A rational local energy for a hindered plane rotor

(a) A plane rotor has H = −d²/dθ² + V with V = (1/4) cos θ + 2 cos 2θ, on 2π-periodic functions and in units of its rotational constant. E₀ is its lowest energy among states odd in θ. Bound E₀ by Barta's inequality, with a polynomial factor in the positive function, and by a trial state.
(b) As in (a), with V = (1/2) cos θ + 2 cos 2θ.

Bounds are rounded outwards (lower ones down, upper ones up). Gaps and percentages come from the rounded numbers as printed.

(a) Writing ψ = f(θ) sin θ turns H into −∇² + V on f, where ∇²f = f″ + 2f′ cot θ, with weight sin²θ, and V gains the constant 1. With c = cos θ ∈ [−1, 1] and the constant 1 included, V = 4c² + c/4 − 1.

If f > 0 and U = Hf/f, the energy of any gf is ∫f²(g′² + Ug²) with the same weight, so E₀ ≥ inf U.

Take f = 1 − c/12. Then
  f′ = (1/12) sin θ
  ∇²f = c/4
  U = (−c³/3 + 191c²/48 + c/12 − 1)/(1 − c/12)
  (12 − c)(U + 1) = 191c²/4 − 4c³ = c²(191/4 − 4c) ≥ 0
so E₀ ≥ −1.

Take f = 1 − c/40 − 7c²/20. Then
  f′ = (7c/10 + 1/40) sin θ
  ∇²f = 14c²/5 + 3c/40 − 7/10
  U = (−7c⁴/5 − 3c³/16 + 247c²/160 + c/5 − 3/10)/(1 − c/40 − 7c²/20)
  (−14c² − c + 40)(U + 1/3) = −56c⁴ − 15c³/2 + 685c²/12 + 23c/3 + 4/3 = (c + 1/16)²[(1 − c)(56c + 113/2) + 83/96] + (255c/512 + 9087/8192) ≥ 0
so E₀ ≥ −1/3 > −0.3334.

Upper bound, from the last function. Averaging over the normalized measure, ⟨cⁿ⁺²⟩/⟨cⁿ⟩ = (n + 1)/(n + 4) and odd moments vanish, so ⟨c²⟩ = 1/4, ⟨c⁴⟩ = 1/8 and ⟨c⁶⟩ = 5/64. Then
  norm = ⟨49c⁴/400 + 7c³/400 − 1119c²/1600 − c/20 + 1⟩ = 49/3200 − 1119/6400 + 1 = 5379/6400
  kinetic = ⟨−49c⁴/100 − 7c³/200 + 783c²/1600 + 7c/200 + 1/1600⟩ = −49/800 + 783/6400 + 1/1600 = 79/1280
  potential = ⟨49c⁶/100 + 161c⁵/1600 − 933c⁴/320 − 2511c³/6400 + 7499c²/1600 + 3c/10 − 1⟩ = 49/1280 − 933/2560 + 7499/6400 − 1 = −1977/12800
and E₀ ≤ (79/1280 − 1977/12800)/(5379/6400) = −1187/10758 < −0.1103.

So −0.3334 ≤ E₀ ≤ −0.1103, a gap of 12% of the height above the bottom of the well (1.89). Numerically (uncertified) E₀ ≈ −0.11332. On the same scale the lower bounds −1.0000 and −0.3334 miss it by 47% and 12%, and the upper by 0.16%.

(b) With c = cos θ ∈ [−1, 1] and the constant 1 included, V = 4c² + c/2 − 1.

Take f = 1 − c/6. Then
  f′ = (1/6) sin θ
  ∇²f = c/2
  U = (−2c³/3 + 47c²/12 + c/6 − 1)/(1 − c/6)
  (6 − c)(U + 1) = 47c²/2 − 4c³ = c²(47/2 − 4c) ≥ 0
so E₀ ≥ −1.

Take f = 1 − c/20 − c²/3. Then
  f′ = (2c/3 + 1/20) sin θ
  ∇²f = 8c²/3 + 3c/20 − 2/3
  U = (−4c⁴/3 − 11c³/30 + 197c²/120 + 2c/5 − 1/3)/(1 − c/20 − c²/3)
  (−20c² − 3c + 60)(U + 3/8) = −80c⁴ − 22c³ + 91c² + 183c/8 + 5/2 = (c + 1/8)²[(1 − c)(80c + 82) + 43/4] + (269/256 − 9c/32) ≥ 0
so E₀ ≥ −3/8 = −0.375.

Upper bound, from the last function. Averaging over the normalized measure, ⟨cⁿ⁺²⟩/⟨cⁿ⟩ = (n + 1)/(n + 4) and odd moments vanish, so ⟨c²⟩ = 1/4, ⟨c⁴⟩ = 1/8 and ⟨c⁶⟩ = 5/64. Then
  norm = ⟨c⁴/9 + c³/30 − 797c²/1200 − c/10 + 1⟩ = 1/72 − 797/4800 + 1 = 12209/14400
  kinetic = ⟨−4c⁴/9 − c³/15 + 1591c²/3600 + c/15 + 1/400⟩ = −1/18 + 1591/14400 + 1/400 = 827/14400
  potential = ⟨4c⁶/9 + 17c⁵/90 − 619c⁴/225 − 1837c³/2400 + 5537c²/1200 + 3c/5 − 1⟩ = 5/144 − 619/1800 + 5537/4800 − 1 = −249/1600
and E₀ ≤ (827/14400 − 249/1600)/(12209/14400) = −1414/12209 < −0.1158.

So −0.3750 ≤ E₀ ≤ −0.1158, a gap of 14% of the height above the bottom of the well (1.89). Numerically (uncertified) E₀ ≈ −0.12253. On the same scale the lower bounds −1.0000 and −0.3750 miss it by 46% and 13%, and the upper by 0.36%.